A donor in a prolate valley and a magnetic field

The masses along x, y and z are 1, 1 and 2. In effective atomic units H = ½(p_x + A_x)² + ½(p_y + A_y)² + 0.25p_z² − 1/r, with A = 0.1(−y, x, 0) for a field B = 0.2. Enclose E, the lowest level with L_z = m = −1 and odd parity under z → −z, in the 3D continuum.

Bounds are rounded outwards (lower ones down, upper ones up). Gaps and percentages come from the printed numbers.

Without the attraction the spectrum starts at E₀ = 0.1, the lowest Landau level.

Lowering every inverse mass to 0.5 and dropping the harmonic term leaves a Coulomb level with n = 3, so E ≥ −1/(2·0.5·3²) − 0.1 ≥ −0.2112. The kinetic energy contains 0.25(p_x² + p_y² + p_z²) and 0.25(p_x² + p_y²). Each can take part of the charge, as a Coulomb problem in 3 and 2 dimensions with n ≥ 3 and 3/2. Shares in the ratio 4.5 : 1.125 give E ≥ −1/11.25 − 0.1 ≥ −0.1889. From above, the trial function r² e^(−λr) with nℓ = 3d has ⟨H⟩ = (11/28)λ² − (1/3)λ − 0.1 + 0.04/λ², and λ = 0.71 gives E ≤ −0.0592.

To prove E ≥ ε, show that H − ε has no negative eigenvalue. For a share t of the kinetic energy, write H − ε = [t(p² + λ²)/2 − 1/r] + W. The bracket is diagonal in the Sturmians, which are Coulomb functions with the common exponent λ and ⟨1/r⟩ = 1. Its entries are tλn − 1, with n = radial nodes + ℓ + 1, so only the first few are negative. W is a sum of squares ‖Xψ‖². Projecting each Xψ on a few Sturmians can only lower it, and leaves a finite matrix (Bazley–Fox).

Take t = 0.5, λ = 0.54 and ε = −0.073, so that W = 0.25|p_x − ip_y − 0.1i(x − iy)|² + 0.0025(x² + y²) + 0.0001 in this sector, where |X|² means X†X. Drop the last term, which is positive. Let c₁ to c₈ be ψ's coefficients on (nℓ) = 3d, 4d, 5d, 5g, 6d, 6g, 7d, 7g. The bracket is nonnegative on all others, and on these it gives
  −0.19c₁² + 0.08c₂² + 0.35c₃² + 0.35c₄² + 0.62c₅² + 0.62c₆² + 0.89c₇² + 0.89c₈².
Projected on n ≤ 5, the term in |p_x − ip_y − 0.1i(x − iy)|² adds
  0.05048(c₁ − 3.296c₂ + 5.169c₃ − 2.742c₄ − 2.956c₅ + 2.865c₆ + 0.4902c₇ − 0.6059c₈)²
  + 0.09399(c₂ + 1.771c₃ + 0.9489c₄ − 2.013c₅ + 1.704c₆ + 0.4006c₇ − 0.4952c₈)².
The term in x² + y² adds
  0.3810(c₁ − (√6/2)c₂ + (√21/7)c₃ − (5√14/28)c₄ − (√14/28)c₅ + (√35/28)c₆)²
  + 0.5716(c₂ − (3√14/7)c₃ + (5√21/63)c₄ + (3√21/14)c₅ − 0.7476c₆ − (√21/21)c₇ + 0.2697c₈)²
  + 0.2477(c₃ − (31√6/52)c₅ + (3√6/13)c₇)²
  + 0.2867(c₄ − (7√10/26)c₆ + (2√55/65)c₈)²
  + 0.05771(c₅ − (2/3)c₇)²
  + 0.1847(c₆ − (√22/11)c₈)².
The sum has the diagonal 0.241, 1.87, 3.87, 1.35, 2.59, 2.04, 1.05, 1.02. Eliminating c₈ down to c₁ gives the pivots 1.02, 1.04, 1.83, 1.75, 1.10, 1.19, 0.600, 0.015. With no negative pivots, E ≥ −0.073.

Now every square is projected on n ≤ N + 1. The upper bound is Rayleigh–Ritz's on n ≤ N, with its own λ, and both are checked in interval arithmetic.
N | functions | λ | t | lower | upper | gap/binding | seconds, given λ
3 | 1 | 0.9 | 0.27 | −0.0696 | −0.0592 | 0.063 | 0.03
4 | 2 | 1 | 0.23 | −0.06637 | −0.0639 | 0.015 | 0.03
5 | 4 | 1.1 | 0.2 | −0.06608 | −0.06503 | 0.0063 | 0.03
7 | 9 | 1.1 | 0.2 | −0.0658269 | −0.065789 | 2.3e-4 | 0.03
9 | 16 | 1.1 | 0.2 | −0.0658196 | −0.0658158 | 2.3e-5 | 0.03
12 | 30 | 1.5 | 0.12 | −0.06581829 | −0.06581816 | 7.8e-7 | 0.03
The binding energy obeys 0.16581816 ≤ E₀ − E ≤ 0.16581829, and relative gaps use its lower end. The earlier lower bounds fall short of the best upper one by 88% (heaviest mass), 74% (split charge) and 4.3% (the worked projection).

At N = 9 and ε = −0.0658196, W = 0.4|p_x − ip_y − 0.1i(x − iy)|² + 0.001(x² + y²) + 0.15p_z² + 0.0048196. Without the term in |p_x − ip_y − 0.1i(x − iy)|², the bound is −0.116; without x² + y², the bound is −0.082; without p_z², the bound is −0.110.

Keeping only the lowest angular momenta (up to max ℓ + 1 in the projections), at N = 9 and the same λ, with t searched afresh:
max ℓ | its weight in ψ at N = 12 (uncertified) | lower | upper
2 | 0.9961 | −0.06616 | −0.06519
4 | 0.0036 | −0.065835 | −0.065755
6 | 2.4e-4 | −0.0658199 | −0.0658148

The best Ritz function's moments (uncertified), with the first trial's in brackets, are ⟨1/r⟩ ≈ 0.227 (0.237), ⟨x² + y²⟩ ≈ 14.8 (15.9), ⟨z²⟩ ≈ 12.3 (11.9), ⟨p_x² + p_y²⟩ ≈ 0.277 (0.288) and ⟨p_z²⟩ ≈ 0.195 (0.216).

Other levels, bounded the same way:
sector | level | lower | upper | level − E ≥ | ≤
m = 0, even in z | 1 | −0.61326 | −0.61324 | −0.54745 | −0.54742
m = 0, odd in z | 1 | −0.15728 | −0.15727 | −0.09147 | −0.09145
m = −1, even in z | 1 | −0.17418 | −0.17417 | −0.10837 | −0.10835

The sector's lowest level of H + gp_z² is concave in g, and its slope is the mean ⟨p_z²⟩. So the chords between lower bounds at ±g and E ≤ −0.06581816 enclose that mean.
g | lower at g | lower at −g | mean ≥ | ≤
0.07 | −0.05371176 | −0.08173651 | 0.172 | 0.228
0.007 | −0.06446836 | −0.06720503 | 0.1928 | 0.1982
0.0008 | −0.06566218 | −0.06597487 | 0.19497 | 0.19589